The transverse-field Ising model on a triangulated polyhedron with 11 vertices, at Γ = 3

With Pauli matrices on 11 sites, H = C − Γ Σ Xᵢ and C = Σ J ZᵢZⱼ over 27 bonds:
J = 1 on the path 1–2–…–11, 1–3, 1–4, 1–7, 2–7, 2–8, 3–5, 3–8, 3–9, 4–6, 4–7, 5–9, 5–11, 6–10, 6–11, 7–10, 8–10, 9–11
Bound the lowest energy E₀.

Bounds are rounded outwards (lower ones down, upper ones up), and the values g(b) are rounded down before they are summed. Errors come from the printed bounds.

C is least, −9, in 50 configurations, such as {3,6,7,9} down, which frustrates 1–2, 1–4, 2–8, 3–9, 4–5, 5–11, 6–7, 8–10, 10–11. So −9 − 11×3 = −42 ≤ E₀ ≤ −33, the energy with every X = 1. Give each site half of its bonds' energy, of size at most ½Σ|J|. Xᵢ anticommutes with that, so E₀ ≥ −3×√(3² + 2²) − 6×√(3² + 2.5²) − 2×√(3² + 3²) ≥ −42.733. That ignores frustration. Sharing out only 0.45C, and bounding the rest by C's minimum, E₀ ≥ −0.55×9 − 3×√(3² + 0.9²) − 6×√(3² + 1.125²) − 2×√(3² + 1.35²) ≥ −40.150.

No off-diagonal element is positive, so E₀ ≥ min Hψ/ψ over configurations, for any ψ > 0 (Barta). Take ψ = r^(C/2) with r = 0.877. If flipping site i raises C by 2bᵢ, then Hψ/ψ = Σ g(bᵢ) with g(b) = −b/2 − 3×0.877ᵇ, which is at least −4.365 at b = 6, −4.057 at 5, −3.775 at 4, −3.524 at 3, −3.308 at 2, −3.131 at 1, −3 at 0, −2.921 at −1, −2.901 at −2, −2.948 at −3, −3.072 at −4, −3.283 at −5, −3.594 at −6. The worst configuration at each value of C:
C | configurations | down spins of the worst | Hψ/ψ
−9 | 50 | {3,6,7,9} | 2g(4) + 2g(3) + 4g(1) + 3g(0) ≥ −36.122
−7 | 168 | {1,5,6,8} | g(5) + g(4) + 2g(3) + g(1) + 4g(0) + 2g(−1) ≥ −35.853
−5 | 268 | {1,2,4,5,6,8,9,10} | 2g(6) + g(4) + 2g(0) + 6g(−1) ≥ −36.031
−3 | 332 | {3,5,7} | g(6) + g(4) + g(3) + g(1) + 2g(0) + 3g(−1) + g(−2) + g(−3) ≥ −35.407
−1 | 306 | {1,5,8} | 2g(5) + g(4) + 2g(0) + 2g(−1) + 2g(−2) + 2g(−3) ≥ −35.429
1 | 252 | {2…7,9,10} | g(5) + 2g(4) + g(0) + 2g(−1) + 2g(−2) + 3g(−3) ≥ −35.095
3 | 258 | {3,7} | 2g(6) + 2g(0) + 2g(−1) + 4g(−3) + g(−4) ≥ −35.436
5 | 168 | {3,6} | g(6) + g(5) + 2g(−1) + 3g(−2) + 3g(−3) + g(−4) ≥ −34.883
7 | 86 | {1…6,8,9,10} | g(6) + g(4) + 2g(−1) + 2g(−2) + 4g(−3) + g(−6) ≥ −35.17
9 | 80 | {2,4} | g(5) + g(4) + g(0) + 2g(−2) + 3g(−3) + g(−4) + 2g(−5) ≥ −35.116
11 | 42 | {1,3…10} | 2g(4) + g(−2) + 5g(−3) + 2g(−4) + g(−5) ≥ −34.618
13 | 12 | {1…9} | g(3) + g(2) + 2g(−1) + 2g(−3) + 3g(−4) + g(−5) + g(−6) ≥ −34.663
15 | 6 | {3} | g(6) + 2g(−2) + 4g(−3) + g(−4) + 2g(−5) + g(−6) ≥ −35.191
17 | 12 | {5} | g(5) + g(−2) + 3g(−3) + 3g(−4) + 2g(−5) + g(−6) ≥ −35.178
19 | 6 | {1…10} | g(4) + 4g(−3) + 2g(−4) + 2g(−5) + 2g(−6) ≥ −35.465
27 | 2 | {} | 3g(−4) + 6g(−5) + 2g(−6) ≥ −36.102
So Barta's bound is E₀ ≥ −36.122.

The eigenvector certifies −34.75682 ≤ E₀ ≤ −34.75681. It has mean X ≈ 0.96, and weight ≈ 0.080 on the 50 minima of C. Optimized Barta and Rayleigh bounds, with sizes counted after symmetry, and errors from that upper end relative to the 1.75681 that it gains below −33:
  log ψ ∝ C (1 parameter): −36.119 (78%) and −34.736 (1.2%)
  a weight per bond (9 parameters): −36.004 (71%) and −34.737 (1.1%)
  + ZᵢZⱼ at distance 2 (19 parameters): −34.943 (11%) and −34.75631 (0.028%)
  + all ZᵢZⱼ (20 parameters): −34.919 (9.2%) and −34.75647 (0.019%)
  + any function of each bᵢ (34 parameters, 0.1 s): −34.797 (2.3%) and −34.75679 (<0.01%)
Minimizing ⟨H⟩ subject only to ⟨O†O⟩ ≥ 0 needs no enumeration. It gives −34.817 (3.4%; 65 moments) with O spanned by 1 and single Paulis, −34.817 (3.4%; 195 moments) with bond ZZ too and −34.7588 (0.11%; 1563 moments, 2 s) with all bond strings.

The two simple lower bounds at other fields, each retuned, with wC shared out among the sites and the rest bounded by C's minimum:
Γ | w | anticommutation ≥ | r | Barta ≥ | E₀ ≤
0.25 | 0.05 | −11.62 | 0.595 | −10.52 | −9.79
1 | 0.15 | −19.39 | 0.759 | −16.58 | −14.85
10 | 1 | −113.33 | 0.9546 | −111.30 | −110.61